Weighted cluster bounds for the t–J model on a chain with hexagons and four sites per cell at n = 3/4

Spin-½ electrons move on an infinite one-dimensional lattice with sites A, B, C and D in each cell, and the operators c are projected so that no site is doubly occupied. Each cell's bonds, with the far end's cell offset in brackets, are of four types:
  α: A–C, B–A(1)
  β: A–D
  γ: B–C
  δ: D–D(1)
Coordination numbers are 3 for A and D, and 2 for B and C.

  H = Σ_bonds [−t T_ij + J(S_i·S_j − (1/4) n_i n_j)],

with T_ij = Σ_σ (c†_iσ c_jσ + h.c.), n_i = n_i↑ + n_i↓ and S_i the spin at i. Here t = 1 and J = 0.5. There are n = 3/4 electrons per site, or 3 per cell, and e is the ground-state energy per site. How well do clusters of 2 to 10 sites bound e from below?

Bounds are rounded outwards (lower ones down, upper ones up), and levels are rounded down unless marked “about”; a tiny safety margin can shift even round values. Unless stated otherwise, gaps and percentages come from the printed numbers.

Single bonds. Sharing each site's terms equally among its bonds writes H − μ Σ n_i, with μ = 1.2, as a sum of two-site operators h.
  α, 2 per cell (1 = A, 2 = C): h = −T_12 + 0.5 S_1·S_2 − 0.125 n_1 n_2 − 0.4 n_1 − 0.6 n_2. With N = 0 to 2 electrons the lowest levels are 0, −0.5 − 0.1√101 ≥ −1.5050 and −1.5.
  β, 1 per cell (1 = A, 2 = D): h = −T_12 + 0.5 S_1·S_2 − 0.125 n_1 n_2 − 0.4(n_1 + n_2). The levels are 0, −1.4 and −1.3.
  γ, 1 per cell (1 = B, 2 = C): h = −T_12 + 0.5 S_1·S_2 − 0.125 n_1 n_2 − 0.6(n_1 + n_2). The levels are 0, −1.6 and −1.7.
  δ, 1 per cell (1 = D, 2 = D): the same h as β.
A cell has ⟨Σ n_i⟩ = 3, so e ≥ [2 × (−1.505) − 1.4 − 1.7 − 1.4 + 1.2 × 3]/4 = −0.9775.

Upper bounds come from trial states. Uncorrelated sites, filled at random, have energy −45/512. A Fermi sea with one fixed spin direction on each site in a tripled cell (a net spin of 0.21 per site, densities that differ by up to 0.38 on equivalent sites) gives e ≤ −0.5242. Matrix-product states of bond dimension 16, 40 and 100 give e ≤ −0.6856, −0.6963 and −0.7002. A gap is the distance from a lower bound to −0.7002, relative to the energy −45/512 + 0.7002 ≈ 0.6123 gained over the uncorrelated sites.

Anderson's clusters. Averaging a ground state over the lattice's symmetries keeps its energy and gives equivalent terms equal means. The equivalent sites are B ~ C. So if a cluster operator h has the same total coefficient, for each type of term, as one cell of H − μ Σ n_i, then 4e − 3μ = ⟨h⟩, which is at least the lowest level λ of h over all sectors of particle number and Sᶻ. Each bound has its own best μ, and a cluster's means refer to a mixture of the lowest states of h with the right density. Several clusters (I, II, …) may share h, and then their λ add. In equal sharing, each of them counts once for every symmetric copy that it has per cell. The table gives the lower bound on e when each total is shared equally, and when the shares are optimized. Sites are named by position, so B1 is site B of cell 1.
row | sites | shape | bonds | largest sector | equal weights | optimized | gap | seconds
(a) | A0 C0 D0; A0 B0 C0; A0 D0 D1 | path; path; path | 1α 1β; 1α 1γ; 1β 1δ | 6 | −0.9407 | −0.9141 | 35% | 0.1
(b) | A0 B0 C0; A0 D0 D1; B0 A1 C1 | path; path; path | 1α 1γ; 1β 1δ; 2α | 6 | −0.9261 | −0.9147 | 35% | 0.1
(c) | A0 B0 C0 D0; D0 A1 D1 D2; B0 A1 C1 D1 | path; star; star | 1α 1β 1γ; 1β 2δ; 2α 1β | 12 | −0.8934 | −0.8336 | 22% | 0.3
(d) | A0 B0 C0 D0 D1; B0 C0 A1 C1 D1; B0 D0 A1 D1 D2 | path; tree; tree | 1α 1β 1γ 1δ; 2α 1β 1γ; 1α 1β 2δ | 30 | −0.8428 | −0.8002 | 16% | 0.7
(e) | B0 C0 D0 A1 C1 D1; B0 D0 A1 C1 D1 D2 | tree; tree | 2α 1β 1γ 1δ; 2α 1β 2δ | 90 | −0.8110 | −0.7895 | 15% | 0.5
(f) | B0 C0 D0 A1 C1 D1 D2 | tree | 2α 1β 1γ 2δ | 210 | −0.7946 | −0.7802 | 13% | 0.4
(g) | A0 B0 C0 D0 A1 C1 D1 D2 | 6-ring, two dangling sites | 3α 2β 1γ 2δ | 560 | −0.7939 | −0.7630 | 10% | 1
(h) | A0 B0 C0 D0 A1 B1 C1 D1 D2 | 6-ring, three dangling sites | 3α 2β 2γ 2δ | 1680 | −0.7742 | −0.7513 | 8.3% | 2
(i) | B0 D0 A1 B1 C1 D1 A2 C2 D2 | 6-ring, three dangling sites | 4α 2β 1γ 2δ | 1680 | −0.7814 | −0.7508 | 8.3% | 2
(j) | A0 B0 C0 D0 A1 B1 C1 D1 A2 D2 | two 6-rings | 4α 3β 2γ 2δ | 4200 | −0.7522 | −0.7411 | 6.7% | 6
(k) | B0 D0 A1 B1 C1 D1 A2 C2 D2 D3 | 6-ring, four dangling sites | 4α 2β 1γ 3δ | 4200 | −0.7715 | −0.7380 | 6.2% | 6
Optimized, (h) with 9 sites beats every equal-weight row. At equal size, optimized (k) beats (j) despite having fewer bonds.

Number the sites as listed, from 1. Row (b) has bonds α 13, γ 23 in I, β 12, δ 23 in II and α 12 23 in III. Its optimized weights, at μ = 1.66, round to
  h on I = −0.89 T_13 − T_23 + 0.5 S_1·S_3 + 0.5 S_2·S_3 − 0.14 n_1 n_3 − 0.125 n_2 n_3 − 0.43 n_1 − 0.75 n_2 − 1.38 n_3.
  h on II = −T_12 − T_23 + 0.5 S_1·S_2 + 0.5 S_2·S_3 − 0.125 n_1 n_2 − 0.125 n_2 n_3 − 0.73 n_1 − 1.03 n_2 − 0.63 n_3.
  h on III = −1.11(T_12 + T_23)/2 + 0.5(S_1·S_2 + S_2·S_3)/2 − 0.11(n_1 n_2 + n_2 n_3)/2 − 0.5 n_2 − 1.19(n_1 + n_3)/2.
With 0, 1, 2, … electrons the lowest levels are about 0.00, −2.39, −3.324, −3.325 on I; 0.00, −2.28, −3.263, −3.14 on II; 0.00, −1.33, −2.052, −2.050 on III. The proved minima give e ≥ [−3.3251 − 3.2633 − 2.0521 + 1.66 × 3]/4 ≥ −0.9152. A separate certificate, not shown, has less rounded coefficients, and its own minima over all particle numbers give −0.9147.

Row (f) has bonds α 14 45, β 46, γ 12, δ 36 67. In its certificate, at μ = 1.11, h is the sum over rows of the coefficient times the average of the operators.
operators | equal share | mean at equal shares (uncertified) | optimized coefficient, rounded
T_ij on α bonds, total −2:
  T_14 | 1/2 | 0.50 | −1.38
  T_45 | 1/2 | 0.39 | −0.62
S_i·S_j on α bonds, total 1:
  S_1·S_4 | 1/2 | −0.14 | 0.57
  S_4·S_5 | 1/2 | −0.30 | 0.43
n_i n_j on α bonds, total −0.25:
  n_1 n_4 | 1/2 | 0.44 | −0.63
  n_4 n_5 | 1/2 | 0.58 | 0.38
n_i on B and C, total −2.22:
  n_1 | 1/3 | 0.69 | −1.04
  n_2 | 1/3 | 0.80 | −0.49
  n_5 | 1/3 | 0.85 | −0.69
n_i on D, total −1.11:
  n_3, n_7 | 2/3 | 0.78 | −0.46
  n_6 | 1/3 | 0.60 | −0.65
The terms that leave no choice add −T_46 − T_12 − (T_36 + T_67)/2 + 0.5 S_4·S_6 − 0.125 n_4 n_6 + 0.5 S_1·S_2 − 0.125 n_1 n_2 + 0.5(S_3·S_6 + S_6·S_7)/2 − 0.125(n_3 n_6 + n_6 n_7)/2 − 1.11 n_4.
The levels are about 0.00, −2.98, −4.80, −5.72, −6.14, −6.451, −6.452, −6.17. The proved minimum gives e ≥ [−6.4517 + 1.11 × 3]/4 ≥ −0.7805. A separate certificate with less rounded coefficients gives −0.7802. Equal weights let ⟨n_3⟩ exceed ⟨n_6⟩ by 0.18, and the optimum brings both to about 0.69.

Reweighting (f) gains 0.0144, or 15% of its gap at equal weights. By the unrounded bounds of separate runs, reweighting only n_i gives 88% of that gain, only S_i·S_j gives 28%, only n_i n_j gives 27% and only T_ij gives 13%. Reweighting all but n_i gives 46%, all but S_i·S_j gives 98%, all but n_i n_j gives 99% and all but T_ij gives 96%.

The gap 0.0800 of (f) splits among the terms of H by the difference of their uncertified means:
term | coefficient per site | mean in the bound | in the best trial state | part of the gap
T_ij on α bonds | −0.5 | 0.44846 | 0.43013 | 0.009
T_ij on β bonds | −0.25 | 0.42736 | 0.39943 | 0.007
T_ij on γ bonds | −0.25 | 0.39829 | 0.38031 | 0.004
T_ij on δ bonds | −0.25 | 0.53715 | 0.38680 | 0.038
S_i·S_j on α bonds | 0.25 | −0.19712 | −0.18823 | 0.002
S_i·S_j on β bonds | 0.125 | −0.10240 | −0.08733 | 0.002
S_i·S_j on γ bonds | 0.125 | −0.38150 | −0.27989 | 0.013
S_i·S_j on δ bonds | 0.125 | −0.21765 | −0.16127 | 0.007
n_i n_j on δ bonds | −1/32 | 0.41429 | 0.50210 | −0.003
Three smaller terms, not listed, make up 0.001.

Result: −0.7380 ≤ e ≤ −0.7002, a gap of 6.2%. The lower bound comes from row (k), by a separate certificate that is not shown. The best mean-field energy found, −0.5242, is too high by 0.1760 to 0.2138.